Anisotropic chiral Rabi model with a Stark term and a Kerr term: seventh level of a sector

A doublet (σz = ±1, σ₊ = σ₋† = |↑⟩⟨↓|) couples to untruncated oscillators a and b. In units of a's quantum,
H = a†a + 2b†b + 1.5σz − 0.5σz a†a + 0.2a†²a² + (aσ₊ + a†σ₋) + 0.2(b†σ₊ + bσ₋).
Enclose the seventh-lowest eigenvalue E among the states that H connects to |0,0,↓⟩ (no quanta in a, none in b).

Bounds are rounded outwards (lower ones down, upper ones up). Gaps come from the printed numbers.

aσ₊ annihilates |0,0,↓⟩, and b†σ₊ and a†σ₋ alternately generate |0,0,↓⟩, |0,1,↑⟩, |1,1,↓⟩, |1,2,↑⟩, |2,2,↓⟩, …. In this chain d(n) = ⟨n|H|n⟩ and β(n) = ⟨n−1|H|n⟩², counting sites from 0.
|j,j,↓⟩: d(2j) = j + 2j − 1.5 + 0.5j + 0.2j(j−1) = 0.2j² + 3.3j − 1.5, β(2j) = j.
|j,j+1,↑⟩: d(2j+1) = j + 2(j+1) + 1.5 − 0.5j + 0.2j(j−1) = 0.2j² + 2.3j + 3.5, β(2j+1) = 0.04(j+1).
Thus d = −1.5, 3.5, 2, 6, 5.9, 8.9, 10.2, 12.2, … and β = 0, 0.04, 1, 0.08, 2, 0.12, 3, 0.16, ….

For any weight q > 0, a link can lower the energy by at most qψ(n)² + (β/q)ψ(n−1)², by a completed square. So H ≥ diag R, with R(n) = d(n) − q(n) − β(n+1)/q(n+1) and q(0) = 0. For the tail, q(2j) = 0.625j and q(2j+1) = 0.625(j+1) give
R(2j) = 0.2j² + 3.3j − 1.5 − 0.625j − 0.064 = 0.2j² + 2.675j − 1.564,
R(2j+1) = 0.2j² + 2.3j + 3.5 − 0.625(j+1) − 1.6 = 0.2j² + 1.675j + 1.275.
Beyond site 10, R(n) ≥ R(11) = 14.65 ≥ x = 10.953, so there the pivots of H − x, eliminated inwards by p(n) = d(n) − x − β(n+1)/p(n+1), are at least q(n). From q(11) = 3.75, rounding down:
p(10): 9.047 − 0.24/3.75 → 8.983
p(9): 4.947 − 5/8.983 → 4.39
p(8): 3.947 − 0.2/4.39 → 3.901
p(7): 1.247 − 4/3.901 → 0.221
p(6): −0.753 − 0.16/0.221 → −1.477
p(5): −2.053 + 3/1.477 → −0.022
p(4): −5.053 + 0.12/0.022 → 0.401
p(3): −4.953 − 2/0.401 → −9.941
p(2): −8.953 + 0.08/9.941 → −8.945
p(1): −7.453 + 1/8.945 → −7.342
p(0): −12.453 + 0.04/7.342 → −12.448
With six negative pivots, Sylvester's law of inertia allows at most six levels below x, so E ≥ 10.953.

Cutting the chain after site 10 can only raise each level (Ritz). At x = 10.955, rounding up:
p(10): 9.045 → 9.045
p(9): 4.945 − 5/9.045 → 4.393
p(8): 3.945 − 0.2/4.393 → 3.9
p(7): 1.245 − 4/3.9 → 0.22
p(6): −0.755 − 0.16/0.22 → −1.482
p(5): −2.055 + 3/1.482 → −0.03
p(4): −5.055 + 0.12/0.03 → −1.055
p(3): −4.955 + 2/1.055 → −3.059
p(2): −8.955 + 0.08/3.059 → −8.928
p(1): −7.455 + 1/8.928 → −7.342
p(0): −12.455 + 0.04/7.342 → −12.449
Seven are negative, so E < 10.955.

Likewise, with more digits and enough sites to converge, for levels 1 to 8:
level | uncoupled | lower | upper
1 | −1.5 | −1.5085 | −1.5084
2 | 2 | 1.4868 | 1.4869
3 | 3.5 | 3.9894 | 3.9895
4 | 5.9 | 4.5425 | 4.5426
5 | 6 | 7.2782 | 7.2783
6 | 8.9 | 7.7902 | 7.7903
7 | 10.2 | 10.9539 | 10.9540
8 | 12.2 | 11.5866 | 11.5867
Levels 5 and 6 stay at least 0.511 apart.

Levels 6 to 8 have the mean spacing D ≈ 1.90. Each row is a separate certificate, whose pivots keep more digits than the worked ones.
last site kept | lower (pivots) | upper (chain cut there) | gap/D | time
6 | 8.10 (tail) | 11.41 | 1.7 | 4 ms
7 | 10.50 | 11.30 | 0.42 | 4 ms
8 | 10.9511 | 10.9606 | 0.0050 | 4 ms
9 | 10.9518 | 10.9547 | 0.0015 | 4 ms
11 | 10.95390792 | 10.95390846 | 2.8e-7 | 4 ms
12 | 10.9539083376 | 10.9539083383 | 3.7e-10 | 5 ms
(tail): set by the least R further out.

The uncertified eigenvector's largest weights are 56% on |3,4,↑⟩, 17% on |3,3,↓⟩ and 15% on |4,4,↓⟩, with ⟨a†a⟩ ≈ 3.02, ⟨b†b⟩ ≈ 3.71 and ⟨σz⟩ ≈ 0.366.